Consistent marginals for a spin-(½, 1, ½, 1) Heisenberg strip with four sites and one pentagon per cell

Each cell n ∈ ℤ has spins aₙ, bₙ, cₙ and dₙ of lengths ½, 1, ½ and 1 (ħ = 1), and

H = Σₙ [aₙ·bₙ + dₙ·aₙ₊₁ + aₙ·aₙ₊₁ + bₙ·cₙ + cₙ·dₙ].

Bound the ground-state energy per cell, e, by requiring a cluster's density matrix to look translation invariant.

Gaps and percentages come from the printed, rounded numbers, unless stated otherwise.

On the consecutive sites d₁, a₂, b₂, c₂, d₂, a₃, b₃ (written d₁…b₃), sharing each term equally among its copies gives

K = (1/2) (a₂·b₂ + a₃·b₃ + d₁·a₂ + d₂·a₃) + a₂·a₃ + b₂·c₂ + c₂·d₂,

whose translates add up to H. The lowest sectors of K begin at −2.876 for total spin ½ (30 multiplets), −2.9416 for 3/2 (42) and −2.931 for 5/2 (34). So e ≥ −2.9416 (bounds are verified and rounded outwards). Averaged over translations, the true state has the same reduced density matrix (marginal) on d₁a₂b₂ and d₂a₃b₃, and minimizing ⟨K⟩ under that condition raises the bound to −2.9026. To see what matters, each row below requires one more operator to have the same mean on all its copies in the cluster. Each was picked for its gain and simplicity, from up to 13 tried at that step.

operator | copies' means in the previous optimal density matrix | e ≥ | part of the full gain so far | lost if only this row is dropped (from unrounded values)
aₙ·bₙ | −0.46, −0.78 | −2.9083 | 85% | 10%
{aₙ₊₁·dₙ, dₙ·bₙ₊₁} (anticommutator) | −1.15, −0.80 | −2.9046 | 95% | 6%
dₙ·bₙ₊₁ | 0.801, 0.853 | −2.9034 | 98% | 4%
dₙ·aₙ₊₁ | −0.681, −0.662 | −2.9029 | 99% | 1%

The multipliers of these conditions add terms that cancel between translates. Rounded, they give the certificate

K′ = 0.68 a₂·b₂ + 0.32 a₃·b₃ + 0.44 d₁·a₂ + 0.56 d₂·a₃ + a₂·a₃ + b₂·c₂ + c₂·d₂ − 0.06 {a₂·d₁, d₁·b₂} + 0.06 {a₃·d₂, d₂·b₃} − 0.06 d₁·b₂ + 0.06 d₂·b₃.

The lowest sectors of K′ begin at −2.857 for total spin ½, −2.902779 for 3/2 and −2.903303 for 5/2. So e ≥ −2.9034. The last row's −2.9029 uses the multipliers before rounding, and the full −2.9026 uses all the conditions, in separate certificates.

Matrix-product states of bond dimension χ give e ≤ −2.815 (χ = 2), −2.836 (χ = 4) and −2.854 (χ = 8 to 32). The best product state found has −1.860, so the correlation energy is about 0.994. The table's three lower bounds impose no condition, equal means for the terms of H, and equal marginals. The gap from the third to −2.854 is given relative to the correlation energy.

best cluster tried of each length | states | no condition | terms of H | marginals | gap | time
a₁…a₂ | 72 | −3.343 | −3.343 | −3.343 | 49% | 0.1 s
a₁…b₂ | 216 | −3.027 | −2.956 | −2.956 | 10% | 0.1 s
d₁…b₃ | 648 | −2.9416 | −2.906 | −2.9026 | 4.9% | 0.2 s
c₁…b₃ | 1296 | −3.126 | −2.906 | −2.896 | 4.2% | 0.2 s
a₁…a₃ | 2592 | −3.102 | −2.893 | −2.868 | 1.4% | 0.9 s

Hence −2.868 ≤ e ≤ −2.854. The lower bound comes from the marginals on a₁…a₃, by a separate certificate that is not printed. On a₁…a₃, operators outside H close 64% of the gap left at −2.893.

uncertified mean | optimum on 7 spins | on 9 | trial state
aₙ·bₙ | −0.677 | −0.700 | −0.709
dₙ·aₙ₊₁ | −0.677 | −0.700 | −0.709
aₙ·aₙ₊₁ | −0.144 | −0.051 | −0.018
bₙ·cₙ | −0.702 | −0.709 | −0.710
cₙ·dₙ | −0.702 | −0.709 | −0.710
{aₙ₊₁·dₙ, dₙ·bₙ₊₁} | −1.192 | −1.201 | −1.270
dₙ·bₙ₊₁ | 0.817 | 0.776 | 0.840